The best order of 5 unequal parallel dipoles in a linear harmonic trap

5 classical particles move on the x axis: 2 of kind A (moment q = 1, trap energy 0.5x²), 1 of kind B (moment q = 1, trap energy 1.5x²), 1 of kind C (moment q = 1, trap energy 2x²) and 1 of kind D (moment q = 3, trap energy 2x²). A pair at distance r adds qq′/r³. Find the order in the ground state, and enclose its energy E₀.

Bounds, including the cost of other orders, are rounded outwards (lower ones down, upper ones up), and the closest rival's energy down and its slack up. Percentages come from the printed bounds.

Clusters first. Write each trap energy as kx²/2. The k total 13, so Lagrange's identity bounds the trap energy below by Σ_pairs kk′r²/26, and each pair can be minimized alone.
pair | number | energy | best r | minimum
AA | 1 | (1/26)r² + 1/r³ | 2.081 | 0.2775
AB | 2 | (3/26)r² + 1/r³ | 1.67 | 0.5365
AC | 2 | (2/13)r² + 1/r³ | 1.577 | 0.6376
AD | 2 | (2/13)r² + 3/r³ | 1.964 | 0.9894
BC | 1 | (6/13)r² + 1/r³ | 1.266 | 1.2326
BD | 1 | (6/13)r² + 3/r³ | 1.577 | 1.9128
CD | 1 | (8/13)r² + 3/r³ | 1.489 | 2.2731
So E₀ ≥ 10.02. The sum of a triple's three such pair energies has the minimum (certified as below) ABA 1.494 (×1), ACA 1.666 (×1), ADA 2.545 (×1), ACB 2.738 (×2), ABD 3.912 (×2), ACD 4.288 (×2), BCD 6.549 (×1). Each pair lies in 3 triples, and dividing the total by 3 gives E₀ ≥ 11.37. The 5 clusters of 4, divided by 3, give 13.05.

In a fixed order each pair energy is convex in x′ − x, so it lies above its tangent at trial positions, a constant force 3qq′/r⁴. The particles then decouple. With G the net force on one from the others, minimizing kx²/2 − Gx gives E ≥ E_trial − Σ (kx − G)²/(2k) for that whole order. Take ABCDA at −2.2, −1.08, −0.18, 0.95, 2.36. For each later particle, a row gives the distance, the pair energy and the force on that particle.
A₁ | 1.12, 0.7118, 1.907 | 2.02, 0.1213, 0.18 | 3.15, 0.096, 0.091 | 4.56, 0.0105, 0.007
B₂ | 0.9, 1.3717, 4.572 | 2.03, 0.3586, 0.53 | 3.44, 0.0246, 0.021
C₃ | 1.13, 2.0792, 5.52 | 2.54, 0.061, 0.072
D₄ | 1.41, 1.0702, 2.277
particle | G | kx | slack
A₁ | −2.185 | −2.2 | 0.00011
B₂ | −3.216 | −3.24 | 9.6×10⁻⁵
C₃ | −0.84 | −0.72 | 0.0018
D₄ | 3.864 | 3.8 | 0.00051
A₅ | 2.377 | 2.36 | 0.00014
The rows' pair energies sum to 0.9396 + 1.7549 + 2.1402 + 1.0702, and the trap adds 8.8242. The minimum for ABCDA is therefore in [14.7264, 14.7292].

trial for ABCDA | lower | upper | gap/E₀
equal spacing 1.1 from −2.2, matched to the equilibrium | 1 | 16 | 102%
equilibrium rounded to 0.1 | 14.32 | 14.78 | 3.1%
equilibrium rounded to 0.01 | 14.7264 | 14.7292 | 0.019%
equilibrium rounded to 0.001 | 14.728849 | 14.728924 | 0.00051%
Measured from the final upper bound, the cluster bounds leave 32%, 23% and 11%.

The closest rival, ACBDA, taken at −2.12, −0.99, −0.12, 1.01, 2.41, has the unbalanced forces −0.008, −0.022, 0.191, −0.207, 0.036, so it can't go below its energy less its slack, 15.253 − 0.013 = 15.24. Certifying all 30 orders (up to reflection) at their equilibria, in interval arithmetic, took 0.05 s. The table has the lowest 14 and the highest two.
rank | order | spacings | E, at least
1 | ABCDA | 1.12, 0.90, 1.13, 1.41 | 14.728916
2 | ACBDA | 1.13, 0.87, 1.12, 1.41 | 15.252
3 | AABCD | 1.06, 0.95, 0.87, 1.17 | 15.649
4 | ABDCA | 1.11, 1.13, 1.12, 1.14 | 15.73
5 | AACBD | 1.06, 0.96, 0.86, 1.16 | 15.81
6 | AADCB | 1.05, 1.22, 1.10, 0.93 | 16.81
7 | AACDB | 1.06, 0.97, 1.10, 1.17 | 16.83
8 | ABCAD | 1.10, 0.88, 0.84, 1.12 | 17.51
9 | ABACD | 1.09, 0.85, 0.84, 1.15 | 17.51
10 | ADCAB | 1.40, 1.12, 0.87, 0.88 | 17.63
11 | AADBC | 1.05, 1.21, 1.09, 0.88 | 17.70
12 | AABDC | 1.05, 0.95, 1.10, 1.13 | 17.75
13 | ACBAD | 1.12, 0.85, 0.84, 1.11 | 18.12
14 | ACABD | 1.10, 0.83, 0.83, 1.13 | 18.28
29 | BAADC | 0.84, 0.82, 1.05, 1.10 | 23.36
30 | BDAAC | 1.13, 1.04, 0.81, 0.81 | 23.89
The first equilibrium's energy is at most 14.728917. So 14.728916 ≤ E₀ ≤ 14.728917, and the ground state is ABCDA. Any inequivalent order costs at least 0.52 more, about 3.5% of E₀.